Free energy of a sixteen-vertex model on the square lattice

Each edge of the infinite square lattice is empty (0) or carries a bond (1). A vertex has Boltzmann weight 3 with no bond; 1 with one bond, two bonds at a right angle or four bonds; 2 with two bonds in line; and is otherwise forbidden. Bound κ = lim Z^(1/N), where Z sums these weights on a rectangle of N vertices, with the outgoing edges free. The free energy per vertex is −kT ln κ.

Bounds are rounded outwards (lower ones down, upper ones up), and the gaps between them come from the printed numbers.

Let λₙ and μₙ be the growth factors of Z per row on an open strip and on a cylinder, with rows of n vertices. Building Z column by column instead uses a matrix S that is symmetric, because the weights are mirror symmetric. Rayleigh's principle for S, with half of a strip as trial vector, gives κ^(n−m) ≥ λₙ/λₘ for even m < n, and tr Sⁿ gives κⁿ ≤ μₙ for even n (Calkin–Wilf).

Each growth factor is the top eigenvalue of a transfer matrix T, in which a row stands for the n edges that lead to the next. Rows equivalent under spatial symmetry form one class. Entry (i, j) sums the weights of all rows of class j that can follow one of class i. Rows that are forbidden, or that nothing can follow, are left out.

With no vertices a row is one free edge, so λ₀ = 2.
Strip of 1, on 0, 1: T = [7 3; 3 3], so λ₁ = 5 + √13 ≈ 8.6056.
Strip of 2, on 00, 01, 11: T = [25 22 5; 11 16 5; 5 10 5] has the characteristic factor x³ − 46x² + 288x − 240, so λ₂ ≈ 38.723.
Cylinder of 2, joined both ways round, on 00, 01, 11: T = [15 10 3; 5 11 2; 3 4 5] has the characteristic factor x³ − 31x² + 228x − 476, so μ₂ ≈ 21.375.
Strip of 3, on 000, 001, 010, 011, 101, 111: T = [90 80 40 36 18 8; 40 58 18 26 18 8; 40 36 41 38 8 9; 18 26 19 28 8 9; 18 36 8 16 18 8; 8 16 9 18 8 9] maps (16, 9, 9, 5, 5, 3) to (2814, 1568, 1590, 900, 878, 510), so 510/3 ≤ λ₃ ≤ 900/5. Numerically, λ₃ ≈ 175.79.
Cylinder of 3, on 000, 001, 011, 111: T = [50 60 30 4; 20 45 22 5; 10 22 24 4; 4 15 12 9] maps (37, 21, 12, 7) to (3498, 1984, 1148, 670), so 1984/21 ≤ μ₃ ≤ 670/7. Numerically, μ₃ ≈ 94.687.
Strip of 4, on 0000, 0001, 0010, 0011, 0101, 0110, 0111, 1001, 1011, 1111: T = [325 290 290 130 130 65 58 65 58 13; 145 210 130 94 94 29 42 65 58 13; 145 130 215 99 97 68 62 29 45 14; 65 94 99 83 61 32 46 29 45 14; 65 94 97 61 81 30 44 29 45 14; 65 58 136 64 60 73 70 13 28 17; 29 42 62 46 44 35 52 13 28 17; 65 130 58 58 58 13 26 65 58 13; 29 58 45 45 45 14 28 29 45 14; 13 26 28 28 28 17 34 13 28 17] maps (37, 21, 21, 12, 12, 12, 7, 12, 7, 4) to (29749, 16641, 16931, 9611, 9507, 9753, 5541, 9321, 5399, 3149), so 5399/7 ≤ λ₄ ≤ 9753/12. Numerically, λ₄ ≈ 799.40.
Cylinder of 4, on 0000, 0001, 0011, 0101, 0111, 1111: T = [175 300 140 70 60 7; 75 190 100 50 58 7; 35 100 86 34 48 9; 35 100 68 51 46 8; 15 58 48 23 52 8; 7 28 36 16 32 17] maps (36, 21, 12, 12, 7, 4) to (15568, 8924, 5172, 5142, 3006, 1756), so 8924/21 ≤ μ₄ ≤ 1756/4. Numerically, μ₄ ≈ 428.68.

Each eigenvalue lies between a Rayleigh quotient and the largest ratio (Tv)ᵢ/vᵢ of a positive vector (Collatz–Wielandt), and what follows uses those enclosures unrounded, or the exact values. The table takes the best m, and gives the least gap so far in ln κ over the estimated entropy, Δ ≈ 0.993 per vertex.
n | m | κ ≥ | κ ≤ | gap/Δ | time
1 | 0 | 4.3027 | – | – | <0.01 s
2 | 0 | 4.4001 | 4.6234 | 5.0% | <0.01 s
3 | 2 | 4.5398 | – | 1.8% | <0.01 s
4 | 2 | 4.5436 | 4.5503 | 0.15% | <0.01 s
5 | 4 | 4.5487 | – | 0.035% | <0.01 s
6 | 4 | 4.54886 | 4.54908 | 0.0049% | <0.01 s
7 | 6 | 4.549040 | – | 0.00089% | <0.01 s
8 | 6 | 4.5490447 | 4.5490517 | 0.00015% | <0.01 s
9 | 8 | 4.54905065 | – | 2.3×10⁻⁵% | <0.01 s
10 | 8 | 4.549050798 | 4.549051026 | 5.0×10⁻⁶% | 0.01 s
11 | 10 | 4.549050997 | – | 6.4×10⁻⁷% | <0.01 s

Altogether 4.549050997 ≤ κ ≤ 4.549051026, so 1.5149186391 ≤ ln κ ≤ 1.5149186455. With all weights raised to the powers 1 ∓ 0.0002, μ₁₀ gives κ ≤ 4.548576348 and κ ≤ 4.549525822. As ln κ is convex in that power, chords to κ ≥ 4.549050997 bound its slope, the mean log weight per vertex: 0.52172 ≤ ⟨ln w⟩ ≤ 0.52187. So the entropy has 0.99304 ≤ ln κ − ⟨ln w⟩ ≤ 0.99320.